The band edge of a layered potential

(a) A particle on the line has H = −d²/dx² + V (ħ²/2m = 1). V is periodic, and each period has layers of widths w = (1/2, 1/2, 1/4, 1) and heights h = (0, 2, 0, 6). Enclose the bottom E₀ of the spectrum.
(b) As in (a), with h = (0, 2, 0, 10).

Bounds are rounded outwards (lower ones down, upper ones up), the free gap is rounded down, and the rank-one test's sum is rounded up. Percentages come from the rounded numbers as printed.

(a) The bottom belongs to a periodic function, and H ≥ V + W′ − W² for any W. The mean of V is μ = (1 + 6)/(9/4) = 28/9, an upper bound. With W′ = μ − V, W passes the interfaces at 0, 14/9, 19/9, 26/9, 0 plus a constant, so centring it gives E₀ ≥ 28/9 − (13/9)² = 83/81 > 1.024.

On one period −d²/dx² ≥ Δ(1 − |1⟩⟨1|), with Δ ≤ 4π²/(Σw)², the free gap, and |1⟩ the normalized constant. By Cauchy–Schwarz, H ≥ E if E < Δ and Σw/(h + Δ − E) ≤ Σw/Δ. Here 64π²/81 > 15/2 = Δ, and E = 11/5 passes the rank-one test: 5/53 + 5/73 + 5/106 + 10/113 ≤ 0.2985 ≤ 3/10. So E₀ ≥ 11/5 = 2.2.

For an upper bound let g be periodic with mean zero and g″ = V − μ, so that ∫Vg = −∫g′². At depth t in each layer, the first-order correction is
  g = −5/432 + 3t/2 − 14t²/9: ∫g′² = 703/1944, ∫g² = 6881/207360
  g = 151/432 − t/18 − 5t²/9: ∫g′² = 133/1944, ∫g² = 5359/124416
  g = 79/432 − 11t/18 − 14t²/9: ∫g′² = 1021/3888, ∫g² = 3343/1244160
  g = −29/432 − 25t/18 + 13t²/9: ∫g′² = 679/972, ∫g² = 28087/311040
In all ∫g′² = 601/432, ∫g² = 70189/414720 and ∫(V − μ)g² = 23657/233280. So 1 + (4/5)g gives E₀ ≤ 28/9 + (−601/450 + 23657/364500)/(9/4 + 70189/648000) < 2.573.

So 2.200 ≤ E₀ ≤ 2.573, a gap of 68% of the depth below V's mean (0.546). Numerically (uncertified) E₀ ≈ 2.5655. On the same scale the lower bounds 1.024 and 2.200 miss it by 282% and 67%, and the upper bounds 3.112 and 2.573 by 100% and 1.4%.

(b) The mean of V is μ = (1 + 10)/(9/4) = 44/9, an upper bound. With W′ = μ − V, W passes the interfaces at 0, 22/9, 35/9, 46/9, 0 plus a constant, so centring it gives E₀ ≥ 44/9 − (23/9)² = −133/81 > −1.642, no better than min V.

Here 64π²/81 > 15/2 = Δ, and E = 8/3 passes the rank-one test: 3/29 + 3/41 + 3/58 + 6/89 ≤ 0.2958 ≤ 3/10. So E₀ ≥ 8/3 > 2.666.

At depth t in each layer, the first-order correction is
  g = −25/432 + 47t/18 − 22t²/9: ∫g′² = 2359/1944, ∫g² = 20249/207360
  g = 275/432 + t/6 − 13t²/9: ∫g′² = 469/1944, ∫g² = 11003/69120
  g = 155/432 − 23t/18 − 22t²/9: ∫g′² = 3589/3888, ∫g² = 12647/1244160
  g = −49/432 − 5t/2 + 23t²/9: ∫g′² = 2119/972, ∫g² = 92767/311040
In all ∫g′² = 1969/432, ∫g² = 234421/414720 and ∫(V − μ)g² = 25073/46656. So 1 + (3/4)g gives E₀ ≤ 44/9 + (−9845/2304 + 25073/82944)/(9/4 + 234421/737280) < 3.343.

So 2.666 ≤ E₀ ≤ 3.343, a gap of 43% of the depth below V's mean (1.56). Numerically (uncertified) E₀ ≈ 3.3311. On the same scale the lower bounds −1.642 and 2.666 miss it by 319% and 43%, and the upper bounds 4.889 and 3.343 by 100% and 0.76%.